P–H stretches of iodophosphine with 3 quanta

In iodophosphine (SMILES PI), take 2 P–H bonds that share their P atom, and no other motion. With Δrᵢ a bond's extension and Morse parameters a = 1.63 Å⁻¹, let xᵢ = aᵢΔrᵢ ∈ ℝ, pᵢ = −i∂/∂xᵢ and yᵢ = 1 − exp(−xᵢ). Masses, angles and B3LYP/def2-TZVPP force constants, rounded, give in cm⁻¹

H = 45.9(p₁² + p₂²) − 0.12p₁p₂ + 31100(y₁² + y₂²) − 80y₁y₂.

With eigenvalues E₀ ≤ E₁ ≤ … counted by multiplicity, enclose the cluster E₆ to E₉, in which the bonds share 3 quanta. All claims are about this model, not about experiment.

Bounds, including derived ones and the highest Ritz value, are rounded outwards (lower ones down, upper ones up), and the fraction paid for each cross term is rounded up. Percentages come from the printed numbers.

Uncoupled, the Morse levels are 2389.552(v + ½) − 45.9(v + ½)². In products of those states the cluster's diagonal energies are 8984.3 for |30⟩, |03⟩; 9167.6 for |21⟩, |12⟩. Moving one quantum gives elements such as ⟨30|H|21⟩ = −4.7 and ⟨21|H|12⟩ = −5.5; for harmonic bonds 1 and 2 with a single quantum it would be −0.06·26.03 − 40/26.03 = −3.1, where 26.03 is √(31100/45.9). The eigenvalues of this block are the usual local-mode estimate, and are not bounds.

To count levels, pay for each cross term out of its two squares (2|ab| ≤ a² + b²). That leaves 0.998 of the pᵢ² terms and 0.998 of the yᵢ² terms, so H is at least a sum of Morse oscillators with levels 2384.773(v + ½) − 45.8082(v + ½)². It gives E₆ ≥ 8966.4, which is 17.7 too low. But it has just 10 states with at most 3 quanta, and the lowest of the others, |04⟩, proves E₁₀ ≥ 10984.7.

That is 1811 above the highest Ritz value in those 10 products, 9173.22, so Temple's inequality, with that Ritz vector's variance, gives E₉ ≥ 9173.21. For the other levels it would divide by spacings inside the cluster. Lehmann's method needs only the outer gap: if (H − λ)(H − 10984.7) is negative on a j-dimensional space, then E_(10−j) > λ. The table gives the distance between Lehmann's and Ritz's bounds before rounding (but with their floating-point margins), for three levels and for the widest in the cluster, which is also given relative to the cluster's spread of 189.

quanta in the basis | functions | E₀ | E₆ | E₉ | widest | widest/spread | time
≤ 3 | 10 | 2.8×10⁻⁸ | 0.0018 | 0.0043 | 0.0043 | 0.0023% | 20 ms
≤ 5 | 21 | 3.6×10⁻⁸ | 7.3×10⁻⁶ | 4.5×10⁻⁵ | 4.5×10⁻⁵ | 2.4×10⁻⁵% | 20 ms
≤ 7 | 36 | 4.6×10⁻⁸ | 8.1×10⁻⁸ | 9.6×10⁻⁷ | 9.6×10⁻⁷ | 5.1×10⁻⁷% | 30 ms
≤ 9 | 55 | 6.2×10⁻⁸ | 1.8×10⁻⁸ | 5.2×10⁻⁸ | 5.2×10⁻⁸ | 2.8×10⁻⁸% | 30 ms

The best enclosures are 2366.57270 ≤ E₀ ≤ 2366.57271 and the following. The last column is the Ritz state's weight on products with all quanta in one bond, uncertified.

level | enclosure | block's eigenvalue | which is | weight
E₆ | [8984.10832, 8984.10833] | 8984.108956 | too high | 1.00
E₇ | [8984.14796, 8984.14797] | 8984.14905 | too high | 1.00
E₈ | [9162.26090, 9162.26091] | 9162.26328 | too high | 0.0008
E₉ | [9173.21391, 9173.21392] | 9173.21609 | too high | 0.0006

The same calculation encloses the lower clusters. The lowest 2 levels of a cluster span [5.8398, 5.8399] with 1 quantum, [0.57062, 0.57064] with 2 and [0.039630, 0.039650] with 3. So for these P–H bonds the span provably shrinks from 1 to 3 quanta.

Gaps and ratios use the printed bounds unless stated. Intermediate decimals and uncertified values are each rounded from full precision.